The order of the low levels of HeH₃³⁺ (line, R = 1 bohr)

Two electrons move in the continuum around fixed nuclei: He, H(1), H(2) and H(3) lie on a line in that order, with spacing R, where R = 1. In atomic units Ĥ = h₁ + h₂ + 1/r₁₂, with h = −∇²/2 − 2/r_He − 1/r_H(1) − 1/r_H(2) − 1/r_H(3). Energies omit the nuclear repulsion, 2·1/1 + 2/1 + 1/2 + 2/2 + 2/3 ≈ 6.167. The point group is C∞v, of whose rotations about the z axis only multiples of 45° are used to sort the states. Levels are numbered 1¹Σ⁺, 2¹Σ⁺, … in each sector. How much of their order can be proved?

Bounds are rounded outwards (lower ones down, upper ones up). Gaps come from the printed numbers.

The states of h below −0.551 are counted by the eigenvalues above 1 of its Birman–Schwinger kernel. Expanding that in 2024 Sturmians, with a bound on the rest, shows that eigenvalue number 32 is at most 0.977, so there are only 31: 11×σ + 6×π + 3×δ + φ. Gaussian orbitals |i⟩ approximate those, and 3×π + 5×σ + δ more allow for correlation. Bounds on their residuals prove h ≥ Σ eᵢ|i⟩⟨i| − 0.551(1 − P), where P projects on all 44. These are the main ones used below, with their radius about the centre of charge, their mean inverse distance from each kind of centre (which shows where they sit) and their e:

orbital | √⟨r²⟩ | ⟨1/r_He⟩ | ⟨1/r_H(1)⟩ | ⟨1/r_H(2)⟩ | ⟨1/r_H(3)⟩ | e
1σ | 1.19 | 1.76 | 1.31 | 0.69 | 0.41 | −4.017
2σ | 1.37 | 0.87 | 0.91 | 1.31 | 0.87 | −3.050
3σ | 1.86 | 0.72 | 0.90 | 0.78 | 1.00 | −2.064
1π | 1.79 | 0.64 | 0.72 | 0.60 | 0.44 | −1.926
4σ | 2.5 | 0.60 | 0.54 | 0.44 | 0.36 | −1.534
2π | 2.4 | 0.50 | 0.49 | 0.52 | 0.49 | −1.355
5σ | 2.9 | 0.46 | 0.47 | 0.60 | 0.46 | −1.316

Without repulsion a configuration has its bare energy, the sum of its e. A state with an electron outside P is only known to lie above −4.017 − 0.551 = −4.568, a ceiling on every bound from these orbitals. Bazley's projection restores part of the repulsion: by Cauchy–Schwarz, 1/r₁₂ is at least the operator that is (Q r₁₂ Q)⁻¹ on a set Q of configurations and 0 elsewhere, so that replacement lowers every level. Here Q holds all 1936 products, and the true Ĥ in the same space gives upper bounds (19 s). Each gap is relative to the level's distance below the one-electron ion at −4.014.

level | leading configuration (uncertified) | its bare energy | lower | upper | gap
1¹Σ⁺ | (1σ)² 90% | −4.017 − 4.017 = −8.034 | −7.057 | −7.007 | 1.7%
1³Σ⁺ | 1σ 2σ 98% | −4.017 − 3.050 = −7.067 | −6.531 | −6.520 | 0.44%
2¹Σ⁺ | 1σ 2σ 81% | −4.017 − 3.050 = −7.067 | −6.287 | −6.239 | 2.2%
2³Σ⁺ | 1σ 3σ 95% | −4.017 − 2.064 = −6.081 | −5.558 | −5.545 | 0.85%
3¹Σ⁺ | 1σ 3σ 61% | −4.017 − 2.064 = −6.081 | −5.434 | −5.388 | 3.3%
1³Π | 1σ 1π 95% | −4.017 − 1.926 = −5.943 | −5.402 | −5.391 | 0.80%
1¹Π | 1σ 1π 89% | −4.017 − 1.926 = −5.943 | −5.341 | −5.321 | 1.5%
4¹Σ⁺ | (2σ)² 66% | −3.050 − 3.050 = −6.100 | −5.322 | −5.285 | 2.9%
3³Σ⁺ | 1σ 4σ 94% | −4.017 − 1.534 = −5.551 | −5.110 | −5.099 | 1.0%
5¹Σ⁺ | 1σ 4σ 81% | −4.017 − 1.534 = −5.551 | −5.068 | −5.041 | 2.6%
4³Σ⁺ | 1σ 5σ 89% | −4.017 − 1.316 = −5.333 | −4.947 | −4.935 | 1.3%
2³Π | 1σ 2π 91% | −4.017 − 1.355 = −5.372 | −4.947 | −4.932 | 1.6%

The same calculation puts every other level at −4.928 or above, so exactly 5·1 + 1·2 + 4·3 + 2·6 = 31 states lie lower, counting each level's spin and spatial degeneracy. The proved order is 1¹Σ⁺ < 1³Σ⁺ < 2¹Σ⁺ < 2³Σ⁺ < {3¹Σ⁺, 1³Π} < {1¹Π, 4¹Σ⁺} < 3³Σ⁺ < 5¹Σ⁺ < {4³Σ⁺, 2³Π}, with overlapping enclosures in braces. Repulsion puts 1³Π below 4¹Σ⁺, although 1σ 1π starts 0.157 above (2σ)².

Separate Temple–Lehmann bounds with correlated Gaussians narrow 1¹Σ⁺ to [−7.0117064, −7.0116210], 1³Σ⁺ to [−6.5210584, −6.5209888], 2¹Σ⁺ to [−6.24469, −6.24429] and 1³Π to [−5.392660, −5.392052].

Where one configuration makes up at least half of both a triplet and a singlet of the same symmetry, the best of these enclosures test Hund's rule. The means are those of the pure configuration in each spin:

configuration | levels | ⟨r₁₂⟩ | ⟨1/r₁₂⟩ | singlet − triplet | lower level
1σ 2σ | 1³Σ⁺, 2¹Σ⁺ | 2.03, 1.58 | 0.567, 0.914 | [0.2762988, 0.2767684] | triplet
1σ 3σ | 2³Σ⁺, 3¹Σ⁺ | 2.23, 2.10 | 0.555, 0.758 | [0.111, 0.170] | triplet
1σ 1π | 1³Π, 1¹Π | 2.00, 1.81 | 0.586, 0.714 | [0.051052, 0.071660] | triplet
1σ 4σ | 3³Σ⁺, 5¹Σ⁺ | 2.42, 2.38 | 0.477, 0.562 | [0.031, 0.069] | triplet